The fourth heavy-hole miniband of a GaAs/AlGaAs superlattice with eight layers in 27.8 nm

At zero in-plane momentum, a heavy hole's envelope u(z) has H = −(d/dz) p (d/dz) + V, with p = (38.1/m) meV nm² for a relative mass m. These model layers repeat without end:

layer | material | d (nm) | V (meV) | m
1 | Al0.2Ga0.8As | 2 | 100 | 0.37
2 | GaAs | 5 | 0 | 0.35
3 | Al0.3Ga0.7As | 0.8 | 150 | 0.38
4 | GaAs | 5 | 0 | 0.35
5 | Al0.2Ga0.8As | 2.5 | 100 | 0.37
6 | GaAs | 5 | 0 | 0.35
7 | Al0.2Ga0.8As | 1.5 | 100 | 0.37
8 | GaAs | 6 | 0 | 0.35

Enclose miniband 4 for all Bloch vectors, in meV.

All bounds are rounded outwards (lower ones down, upper ones up). Widths, gaps and percentages come from the printed bounds.

A free (Neumann) cut lets u jump, so it can only lower the levels. A hard (Dirichlet) one forces u = 0, and can only raise them. Neither leaves any dependence on the Bloch vector. Cutting all eight interfaces leaves boxes with levels V + p(jπ/d)², from j = 0 if free and j = 1 if hard. Here p ≈ 103, 108.86, 100.26, 108.86, 103, 108.86, 103, 108.86 and pπ²/d² ≈ 254, 43.0, 1546, 43.0, 163, 43.0, 452, 29.8. Rounded outwards, the free levels start 0, 0, 0, 0, 29 and the hard ones 30, 43, 43, 43, 120.

Cutting through the middles of layers 1, 3, 5 and 7 leaves four wells.

between layers | lowest free levels ≥ | lowest hard levels ≤
1 and 3 | 15.70, 65.11 | 27.80, 110.73
3 and 5 | 16.25, 66.35 | 26.93, 106.71
5 and 7 | 16.71, 64.63 | 24.76, 98.10
7 and 1 | 12.83, 50.65 | 19.16, 76.41

Sorted, these put miniband 4 in [16.71, 27.80] and miniband 5 above 50.65, which proves a gap between them.

Each level is certified by a count. A layer's solution with end values u and w gives ⟨H − E⟩ = a(u² + w²) − 2buw, where q = √(|E − V|/p), a = pq cot qd and b = pq/sin qd (hyperbolic if E < V). Adding these forms gives an exact Schur complement, a cyclic matrix in which neighbouring interfaces couple by −b (the last by +b if u is antiperiodic). So the levels below E number Σ ⌊qd/π⌋, over layers with E > V, plus that matrix's negative pivots (Wittrick–Williams).

By Floquet theory the bottom of miniband 4 is the fourth antiperiodic level. At E = 25.33, with p and q unrounded in the later columns:

layer | E − V | q | qd | a | b
1 | −74.67 | 0.8516 | 1.703 | 93.703 | 33.034
2 | 25.33 | 0.4824 | 2.412 | −58.713 | 78.769
3 | −124.67 | 1.1151 | 0.892 | 156.934 | 110.130
4 | 25.33 | 0.4824 | 2.412 | −58.713 | 78.769
5 | −74.67 | 0.8516 | 2.129 | 90.205 | 21.164
6 | 25.33 | 0.4824 | 2.412 | −58.713 | 78.769
7 | −74.67 | 0.8516 | 1.277 | 102.465 | 53.011
8 | 25.33 | 0.4824 | 2.894 | −207.977 | 214.503

From the interface before layer 1, the diagonal is −114.274, 34.990, 98.221, 98.221, 31.492, 31.492, 43.752, −105.512 and the corner entry 214.503. These rounded entries have pivots −114, 44.5, −41.1, 393, 15.7, 3.0, −2023, 1.2, of the same signs as the exact ones, so the count is 0 + 3 = 3 and the bottom is above 25.33.

The top of miniband 4 is the fourth periodic level. At E = 25.81:

layer | E − V | q | qd | a | b
1 | −74.19 | 0.8488 | 1.698 | 93.470 | 33.121
2 | 25.81 | 0.4869 | 2.435 | −62.050 | 81.608
3 | −124.19 | 1.1129 | 0.890 | 156.819 | 110.183
4 | 25.81 | 0.4869 | 2.435 | −62.050 | 81.608
5 | −74.19 | 0.8488 | 2.122 | 89.950 | 21.245
6 | 25.81 | 0.4869 | 2.435 | −62.050 | 81.608
7 | −74.19 | 0.8488 | 1.273 | 102.267 | 53.095
8 | 25.81 | 0.4869 | 2.922 | −237.014 | 242.868

From the interface before layer 1, the diagonal is −143.544, 31.420, 94.769, 94.769, 27.900, 27.900, 40.217, −134.747 and the corner entry −242.868. These rounded entries have pivots −144, 39.1, −75.7, 255, 1.8, −224, 70.0, −5.7, of the same signs as the exact ones, so the count is 0 + 4 = 4 and the top is below 25.81.

Bisecting on the same count gives the levels for each choice of cut:

cut at | bottom ≥ | top ≤ | excess over the last row's width | time
every interface | 0 | 43 | 8972% | –
every barrier | 16.71 | 27.80 | 2240% | 0.8 s
middle of layer 1 only | 24.38 | 26.75 | 400% | 0.1 s on average
middle of layer 2 only | 22.1 | 56.9 | 7242% | –
middle of layer 3 only | 21.63 | 25.82 | 784% | –
middle of layer 4 only | 22.5 | 57.6 | 7305% | –
middle of layer 5 only | 24.62 | 26.24 | 242% | –
middle of layer 6 only | 21.9 | 56.1 | 7115% | –
middle of layer 7 only | 25.333 | 25.892 | 18% | –
middle of layer 8 only | 22.1 | 57.4 | 7347% | –
no cut | 25.333 | 25.807 | – | 0.1 s

With no cut, the bottom is also at most 25.334 and the top at least 25.806, so the width lies in [0.472, 0.474]. Miniband 3 ends in [21.607, 21.608], so the gap below lies in [3.725, 3.727]. Miniband 5 starts in [57.613, 57.614], so the gap above lies in [31.806, 31.808].